Heat-bath dynamics of an Ising chain with second-neighbour coupling

Each site of an infinite chain has a spin + or −. A configuration's weight has a factor 1/3 for each pair of equal neighbours, 2/3 for each equal pair at distance 2 and 4 for each + spin. At rate 1 each site is redrawn given all the others. Bound the generator's gap Δ in equilibrium.

All bounds are rounded outwards (lower ones down, upper ones up), and net rates are rounded down. The percentage width comes from the printed bounds, as does the percentage after “at least”, which is rounded down.

Minus the generator is H = Σhᵢ, with projectors hᵢ = 1 − (conditional average over site i). In each context, with a dot for that site, the odds of +:− are
16:81 in ++·++
4:9 in ++·+− −+·++
16:9 in ++·−+ +−·++
4:1 in ++·−− +−·+− −+·−+ −−·++
16:1 in +−·−+
36:1 in +−·−− −−·−+
1:1 in −+·+−
9:1 in −+·−− −−·+−
81:1 in −−·−−

Path coupling gives Δ ≥ κ if a one-site difference between two copies always heals faster, by κ, than it spreads. It spreads to a neighbour at the difference of that neighbour's two flip rates. The worst contexts, one for each net rate:
context | healing rate | spreading rates at offsets −2,−1,1,2 | net
++++·++−+ | 1 | 180/1261, 1152/2425, 32/65, 4/25 | −131/485
++++·+++− | 1 | 180/1261, 1152/2425, 1152/2425, 5/26 | −0.286
+++−·−+++ | 1 | 4/25, 32/65, 32/65, 4/25 | −99/325
+++−·+++− | 1 | 4/25, 1152/2425, 32/65, 5/26 | −0.320
−+++·+++− | 1 | 5/26, 1152/2425, 1152/2425, 5/26 | −0.335
So it fails.

On 2 free sites (in parentheses) between fixed ones, the slowest blocks of H are
++(++,+−,−+,−−)++: [[4050,−2025,−2025,0], [−400,1273,0,−873], [−400,0,1273,−873], [0,−1552,−1552,3104]]/2425, eigenvalues 0, 0.525, 1.48, 2
++(++,+−,−+,−−)+− (and 1 more with this spectrum): [[1926/1261,−9/13,−81/97,0], [−4/13,217/325,0,−9/25], [−16/97,0,177/485,−1/5], [0,−16/25,−4/5,36/25]], eigenvalues 0, 0.516, 1.48, 2
++(++,+−,−+,−−)−+ (and 1 more with this spectrum): [[5814,−1989,−3825,0], [−3536,4641,0,−1105], [−1700,0,2025,−325], [0,−4420,−5200,9620]]/5525, characteristic polynomial x(x − 2)(27625x² − 55250x + 23529), eigenvalues 0, 0.615, 1.39, 2
+−(++,+−,−+,−−)+− (and 1 more with this spectrum): [[731,−425,−306,0], [−425,475,0,−50], [−544,0,629,−85], [0,−800,−765,1565]]/850, characteristic polynomial x(x − 2)(2125x² − 4250x + 1869), eigenvalues 0, 0.653, 1.35, 2
−+(++,+−,−+,−−)+−: [[90,−45,−45,0], [−20,33,0,−13], [−20,0,33,−13], [0,−52,−52,104]]/65, eigenvalues 0, 33/65, 97/65, 2

On 3 free sites, the slowest blocks of H are
++(+++,++−,+−+,+−−,−++,−+−,−−+,−−−)++: eigenvalues 0, 0.463, 0.851, 1.44, 1.71, …
++(+++,++−,+−+,+−−,−++,−+−,−−+,−−−)+− (and 1 more with this spectrum): eigenvalues 0, 0.462, 0.850, 1.46, 1.69, …
++(+++,++−,+−+,+−−,−++,−+−,−−+,−−−)−+ (and 1 more with this spectrum): eigenvalues 0, 0.511, 0.885, 1.51, 1.68, …
++(+++,++−,+−+,+−−,−++,−+−,−−+,−−−)−− (and 1 more with this spectrum): eigenvalues 0, 0.514, 0.928, 1.51, 1.69, …
+−(+++,++−,+−+,+−−,−++,−+−,−−+,−−−)+− (and 1 more with this spectrum): eigenvalues 0, 0.497, 0.860, 1.56, 1.71, …
+−(+++,++−,+−+,+−−,−++,−+−,−−+,−−−)−+: eigenvalues 0, 0.613, 0.851, 1.50, 1.83, …
−+(+++,++−,+−+,+−−,−++,−+−,−−+,−−−)+−: eigenvalues 0, 0.454, 0.839, 1.50, 1.69, …
−+(+++,++−,+−+,+−−,−++,−+−,−−+,−−−)−− (and 1 more with this spectrum): eigenvalues 0, 0.503, 0.908, 1.54, 1.72, …

A short certificate, checked exactly, is M = 0.5{h₁,h₂} + 0.5{h₂,h₃} + {h₁,h₃} + ΣᵢΣ_P aᵢ(P) Pᵢ ≥ 0, where h = ΣP, with one projector P for each context:
context | a₁, a₂, a₃ | 1 − Σa
++·++ | 0.18, 0.28, 0.18 | 0.36
++·+− | 0.15, 0.25, 0.24 | 0.36
++·−+ | 0.23, 0.23, 0.18 | 0.36
++·−− | 0.35, 0.15, 0.14 | 0.36
+−·++ | 0.2, 0.23, 0.21 | 0.36
+−·+− | 0.11, 0.3, 0.23 | 0.36
+−·−+ | 0, 0.6, 0.04 | 0.36
+−·−− | 0, 0.8, −0.16 | 0.36
−+·++ | 0.23, 0.26, 0.15 | 0.36
−+·+− | 0.2, 0.25, 0.19 | 0.36
−+·−+ | 0.2, 0.32, 0.12 | 0.36
−+·−− | 0.6, −0.2, 0.24 | 0.36
−−·++ | 0.15, 0.2, 0.29 | 0.36
−−·+− | 0.2, −0.15, 0.59 | 0.36
−−·−+ | −0.2, 0.8, 0.04 | 0.36
−−·−− | −0.1, 0.9, −0.16 | 0.36
The anticommutators have total weight 1 at each distance up to 2, as in H², and farther terms commute and have products ≥ 0. So the translates of M add up to at most H² − 0.36H, and Δ ≥ 0.36.

The transfer matrix on ++, +−, −+, −− is [[8,9,0,0], [0,0,24,3], [12,6,0,0], [0,0,36,2]]/9. From 729x⁴ − 810x³ − 1152x² − 1800x − 400 = 0 its top eigenvalue is 2.306, with left vector (1, 0.7409, 1.063, 0.1185) and right (1, 1.417, 0.9879, 1.897). Unrounded, these give P(+++) = 0.116, P(++−) = 0.185, P(+−+) = 0.255, P(+−−) = 0.0611, P(−++) = 0.185, P(−+−) = 0.131, P(−−+) = 0.0611, P(−−−) = 0.00652, which add up to 1 before rounding.

Upper bounds. A test function Σₓe^(ikx)uₓ gives Δ ≤ f/S, its Dirichlet form over its variance, per site. Below, [w] is 1 where the string w occurs and 0 elsewhere. For u = spin at k = 2π/3, f sums probability × rate × |change|² over one direction of each move that contributes: ++(−→+)++ 0.087255 × 16/97 × 4; ++(−→+)+− 0.061811 × 4/13 × 4; ++(−→+)−+ 0.032326 × 16/25 × 4; ++(−→+)−− 0.0034478 × 4/5 × 4; −+(−→+)++ 0.061811 × 4/13 × 4; −+(−→+)+− 0.043787 × 1/2 × 4; −+(−→+)−+ 0.022900 × 4/5 × 4; −+(−→+)−− 0.0024425 × 9/10 × 4; +−(−→+)++ 0.032326 × 16/25 × 4; +−(−→+)+− 0.022900 × 4/5 × 4; +−(−→+)−+ 0.0053226 × 16/17 × 4; +−(−→+)−− 0.00056770 × 36/37 × 4; −−(−→+)++ 0.0034478 × 4/5 × 4; −−(−→+)+− 0.0024425 × 9/10 × 4; −−(−→+)−+ 0.00056770 × 36/37 × 4; −−(−→+)−− 0.000060551 × 81/82 × 4. S is the Fourier sum of the covariances at all distances, and both come from unrounded values. The best few distinct bounds from each length of string, with k the best multiple of π/2 or π/3 for each u:
u | mean | covariance at distance 0, 1, … | k | S | f | Δ ≤
spin | 0.233 | 0.946, −0.317, −0.0382 | 2π/3 | 1.4839 | 0.67371 | 0.455
[++] | 0.301 | 0.210, 0.0255, −0.0458 | 2π/3 | 0.2619 | 0.1623 | 0.620
[+−] | 0.316 | 0.216, −0.0997, 0.00588 | 2π/3 | 0.3492 | 0.2124 | 0.609
[++−] | 0.185 | 0.151, −0.0342, −0.0342 | 2π/3 | 0.266 | 0.205 | 0.771
[+−+] | 0.255 | 0.190, −0.0649, 0.0203 | π | 0.3255 | 0.1735 | 0.534
[−++−] | 0.114 | 0.101, −0.0129, −0.0129, 0.0200 | 2π/3 | 0.1773 | 0.1218 | 0.687
Optimizing u on 3, 4, 5, 7, 9 sites (4, 8, 16, 64, 256 parameters, 0.7 s) gives Δ ≤ 0.4277, 0.4274, 0.4271, 0.4270, 0.4270 at k = 35π/48.

Lower bounds. Let εₘ be the least nonzero level of m consecutive terms with the worst fixed boundary. Terms more than 2 apart commute, so their products are ≥ 0, and ‖h‖ ≤ 1. Squaring the block and adding its translates, as Knabe did, then gives Δ ≥ (mεₘ − 2²)/(m − 2), which no length below makes positive. More flexibly, a semidefinite program makes Σᵢⱼhᵢhⱼ/(m − |i − j|) − γΣhᵢ/m + Y⊗1 − 1⊗Y ≥ 0 on the block, where Y acts on the excited states of m − 1 terms, within each class of strings that they connect. Over all translates Y cancels and only distant products are missing, so H² ≥ γH and Δ ≥ γ.
m | largest matrix | εₘ ≥ | that boundary | unknowns in Y | γ | seconds
3 | 8 | 0.4536 | −+…+− | 96 | 0.409 | 0.09
4 | 16 | 0.4537 | −+…+− | 448 | 0.4211 | 0.2
5 | 32 | 0.4552 | −+…−− | 1920 | 0.4251 | 3
6 | 64 | 0.4407 | −+…+− | – | not run | 0.06
7 | 128 | 0.4376 | −+…+− | – | not run | 0.2
8 | 256 | 0.4392 | −+…−− | – | not run | 0.8

What mattered at m = 5. Each version of that inequality is limited by a worst block state (uncertified), whose products at distance 0, 1, … add up to about the best γ, in units of its energy. With Y = 0 it has 19, 30, 2, 30, 19% of its energy on successive terms (averaged over degenerate states), whereas Y forces equal shares.
version | % of its energy in the leading contexts | products by distance | γ
Y = 0 | ++·++: 16, ++·−+: 15, +−·++: 15, ++·+−: 12, the rest: 42 | 1.000, −0.567, −0.131, 0.001, ≈0 | 0.302
no products beyond distance 2 | ++·−+: 16, +−·++: 16, ++·++: 13, ++·+−: 11, the rest: 44 | 1.000, −0.535, −0.047 | 0.4182
full | ++·−+: 14, +−·++: 14, ++·+−: 12, −+·++: 12, the rest: 48 | 1.000, −0.535, −0.042, 0.001, 0.0004 | 0.4251

So 0.4251 ≤ Δ ≤ 0.4270, a width of 0.44% of the upper bound. The level ε₈ exceeds Δ by at least 2.8%.